Casimir bounds for Mn₃Fe₃ as a 6-site fragment of the face-centred cubic lattice

Sites 1, 4, 6 are Mn²⁺ (s = 5/2); sites 2, 3, 5 are Fe³⁺ (s = 5/2). H = Σ J Sᵢ·Sⱼ over 9 bonds (model values, cm⁻¹):
J = 40 on 2–3, 2–5, 3–5
J = 20 on 1–2, 2–4, 2–6, 3–6, 4–5, 5–6
Bound E₀, the lowest of its 46,656 energies, by splitting H into solvable pieces.

Bounds are rounded outwards (lower ones down, upper ones up). Gaps, the slack and its shares come from the printed numbers.

If H is a sum of pieces, E₀ is at least the sum of their lowest eigenvalues. S(A) sums the spins on the sites A, so S(A)² = Σ s(s+1) + 2Σ Sᵢ·Sⱼ. Two such spins of sizes a and b, coupled to c (written a ⊗ b → c), have S(A)·S(B) = [c(c+1) − a(a+1) − b(b+1)]/2.

Minimizing each bond, E₀ ≥ −6×20×(5/2)×(5/2 + 1) − 3×40×(5/2)×(5/2 + 1) = −2100. That would need S₂·S(1,3,4,5,6) = −5×8.75 = −43.75, below its minimum −33.75.

A star is a site with some of its neighbours. A linear program shares the couplings among stars:
  20 S₂·S(1,3,4,5,6) ≥ −20×(5/2)×(25/2 + 1) = −675
  20 S₅·S(2,3,4,6) ≥ −20×(5/2)×(10 + 1) = −550
  20 S₃·S(2,5,6) ≥ −20×(5/2)×(15/2 + 1) = −425
Pairs in several pieces get their full J: 2×20 = 40 on 2–3, 2–5, 3–5. So E₀ ≥ −675 − 550 − 425 = −1650. No weights do better: ⟨Sᵢ·Sⱼ⟩ = −6.25 on 1–2, 2–4, 2–5, 2–6, 3–5, 3–6, 5–6; −8.75 on 2–3, 4–5 obeys all such inequalities at this energy. But it makes S(2,3,5,6)² = 35 + 2×(−8.75 − 5×6.25) = −45, below its minimum 0.

Adding triangles and tetrahedra:
  10 S(2,3,5,6)² ≥ 0
  10 S₂·S(1,3) ≥ −10×(5/2)×(5 + 1) = −150
  10 S₂·S(1,4) ≥ −10×(5/2)×(5 + 1) = −150
  5 S(2,3,5)² ≥ 5×(1/2)×(3/2) = 3.75
  5 S(2,4,5)² ≥ 5×(1/2)×(3/2) = 3.75
  10 S₅·S(3,4) ≥ −10×(5/2)×(5 + 1) = −150
Pairs in several pieces get their full J: 2×10 = 20 on 1–2, 2–4, 4–5; 20 + 2×10 = 40 on 2–3, 2–5, 3–5. Subtract the squares' s(s+1) terms, 70×8.75 = 612.5. So E₀ ≥ −150 − 150 + 3.75 + 3.75 − 150 − 612.5 = −1055. Bicliques such as S(2,5)·S(3,4,6) gain nothing.

S(A)², S(B)² and S(A)·S(B) commute, so mixed pieces are solvable too, bonded or not:
  6.2 S(1,4,6)·S(2,3,5) + 0.7 S(1,4,6)² + 10.3 S(2,3,5)² is least at 3/2 ⊗ 1/2 → 1: 6.2×(−1.25) + 0.7×3.75 + 10.3×0.75 = 2.6
  10.2 S₂·S(1,3,4,5,6) + 1.7 S(1,3,4,5,6)² is least at 5/2 ⊗ 15/2 → 5: 10.2×(−21.25) + 1.7×63.75 = −108.375
  1.4 S(4,6)·S(2,3,5) + 1.8 S(2,3,5)² is least at 5 ⊗ 3/2 → 7/2: 1.4×(−9) + 1.8×3.75 = −5.85
  5.6 S₅·S(2,3,4,6) + 1.1 S(2,3,4,6)² is least at 5/2 ⊗ 6 → 7/2: 5.6×(−17.5) + 1.1×42 = −51.8
  −4.8 S₁·S(3,4,5) + 1.7 S(3,4,5)² is least at 5/2 ⊗ 7/2 → 6: −4.8×8.75 + 1.7×15.75 = −15.225
  −4.8 S₁·S(3,5,6) + 1.7 S(3,5,6)² is least at 5/2 ⊗ 7/2 → 6: −4.8×8.75 + 1.7×15.75 = −15.225
  3.4 S₂·S(1,3) ≥ −3.4×(5/2)×(5 + 1) = −51
  −7 S₄·S(3,6) + 1.7 S(3,6)² is least at 5/2 ⊗ 5 → 15/2: −7×12.5 + 1.7×30 = −36.5
  0.2 S₁·S₂ ≥ −0.2×(5/2)×(5/2 + 1) = −1.75
  −9.6 S₃·S₄ ≥ −9.6×(5/2)×(5/2) = −60
Pairs in several pieces get their full J: 10.2 + 6.2 + 3.4 + 0.2 = 20 on 1–2; 6.2 + 3.4 − 2×4.8 = 0 on 1–3, 1–5; 3.4 + 1.4 − 4.8 = 0 on 1–4, 1–6; 20.6 + 10.2 + 3.6 + 3.4 + 2.2 = 40 on 2–3; 10.2 + 6.2 + 2.2 + 1.4 = 20 on 2–4, 2–6; 20.6 + 10.2 + 5.6 + 3.6 = 40 on 2–5; 6.2 + 2×3.4 + 2.2 + 1.4 − 7 − 9.6 = 0 on 3–4; 20.6 + 5.6 + 3.6 + 3×3.4 = 40 on 3–5; 6.2 + 3×3.4 + 2.2 + 1.4 = 20 on 3–6; 6.2 + 5.6 + 2×3.4 + 1.4 = 20 on 4–5, 5–6; 3.4 + 2.2 + 1.4 − 7 = 0 on 4–6. Subtract the squares' s(s+1) terms, 64.9×8.75 = 567.875. So E₀ ≥ 2.6 − 108.375 − 5.85 − 51.8 − 15.225 − 15.225 − 51 − 36.5 − 1.75 − 60 − 567.875 = −911.

Any state's mean energy bounds E₀ from above. A collinear state with 2, 5 down frustrates 2–5, 3–6 and gives −2×250 − 5×125 + 125 + 250 = −750. In a coupled state Sᵢ acts as gᵢS(A) (projection theorem), with g = 1 at first. Joining A to B adds the energy K times the product S(A)·S(B), where K = Σ J gᵢgⱼ over the bonds between them:
  Align S(3,4,6) to 15/2: g = 1/3, inner bonds 20×6.25 = 125.
  S(3,4,6) with S₅, 15/2 ⊗ 5/2 → 5: product (30 − 63.75 − 8.75)/2 = −21.25, K = 40×(1/3) + 2×20×(1/3) = 80/3, energy −1700/3; g scales by (63.75 − 21.25)/30 = 17/12 and −5/12.
  S₁ with S(3,4,5,6), 5/2 ⊗ 5 → 15/2: product (63.75 − 8.75 − 30)/2 = 12.5, K = 0, energy 0; g scales by (8.75 + 12.5)/63.75 = 1/3 and 2/3.
  S(1,3,4,5,6) with S₂, 15/2 ⊗ 5/2 → 5: product (30 − 63.75 − 8.75)/2 = −21.25, K = 20×(1/3) + 40×(17/54) + 2×20×(17/54) + 40×(−5/18) = 560/27, energy −11900/27.
So E₀ ≤ 125 − 1700/3 − 11900/27 = −23825/27, with S = 5.

method | certified E₀ | relative gap to −892.69
9 bonds | ≥ −2100.00 | 135%
+ 46 stars | ≥ −1650.00 | 85%
+ 6 triangles and tetrahedra | ≥ −1055.00 | 18%
+ 6 bicliques | ≥ −1055.00 | 18%
10 pieces as above | ≥ −911.00 | 2.1%
best mixed pieces found (<0.1 s) | ≥ −908.53 | 1.8%
SDP, ⟨O†O⟩ ≥ 0 for O linear in the spins (15 moments, <0.1 s) | ≥ −1050.01 | 18%
SDP, O quadratic (135 moments, <0.1 s) | ≥ −893.97 | 0.14%
collinear | ≤ −750.00 | 16%
coupled | ≤ −882.40 | 1.2%
diagonalization (blocks ≤ 609, 0.3 s) | −892.70 to −892.69 | 0

Uncertified ⟨Sᵢ·Sⱼ⟩ in the ground state (coupled state in brackets): −7.08 (−7.08) on 1–2, −6.80 (−6.69) on 2–3, −6.35 (−6.69) on 2–4, 5.48 (5.90) on 2–5, −6.25 (−6.69) on 2–6, −7.42 (−7.08) on 3–5, 6.01 (6.25) on 3–6, −6.92 (−7.08) on 4–5, −6.57 (−7.08) on 5–6. The last split's slack, −892.69 + 911 = 18.31, divides among its pieces by how far their means in that state (from unrounded correlations) exceed their minima:
piece | mean | minimum | share
6.2 S(1,4,6)·S(2,3,5) + 0.7 S(1,4,6)² + 10.3 S(2,3,5)² | 9.2 | 2.6 | 36%
3.4 S₂·S(1,3) | −47.2 | −51 | 21%
1.4 S(4,6)·S(2,3,5) + 1.8 S(2,3,5)² | −3.74 | −5.85 | 12%
10.2 S₂·S(1,3,4,5,6) + 1.7 S(1,3,4,5,6)² | −106.7 | −108.375 | 9%
5.6 S₅·S(2,3,4,6) + 1.1 S(2,3,4,6)² | −50.2 | −51.8 | 9%
−9.6 S₃·S₄ | −58.74 | −60 | 7%
−4.8 S₁·S(3,5,6) + 1.7 S(3,5,6)² | −14.84 | −15.225 | 2%
0.2 S₁·S₂ | −1.42 | −1.75 | 2%
−4.8 S₁·S(3,4,5) + 1.7 S(3,4,5)² | −14.97 | −15.225 | 1%
−7 S₄·S(3,6) + 1.7 S(3,6)² | −36.27 | −36.5 | 1%

Diagonalization finds S = 5 for the ground state. It puts other total spins, led by 4, above −864.26, so at least 28.43 cm⁻¹ higher.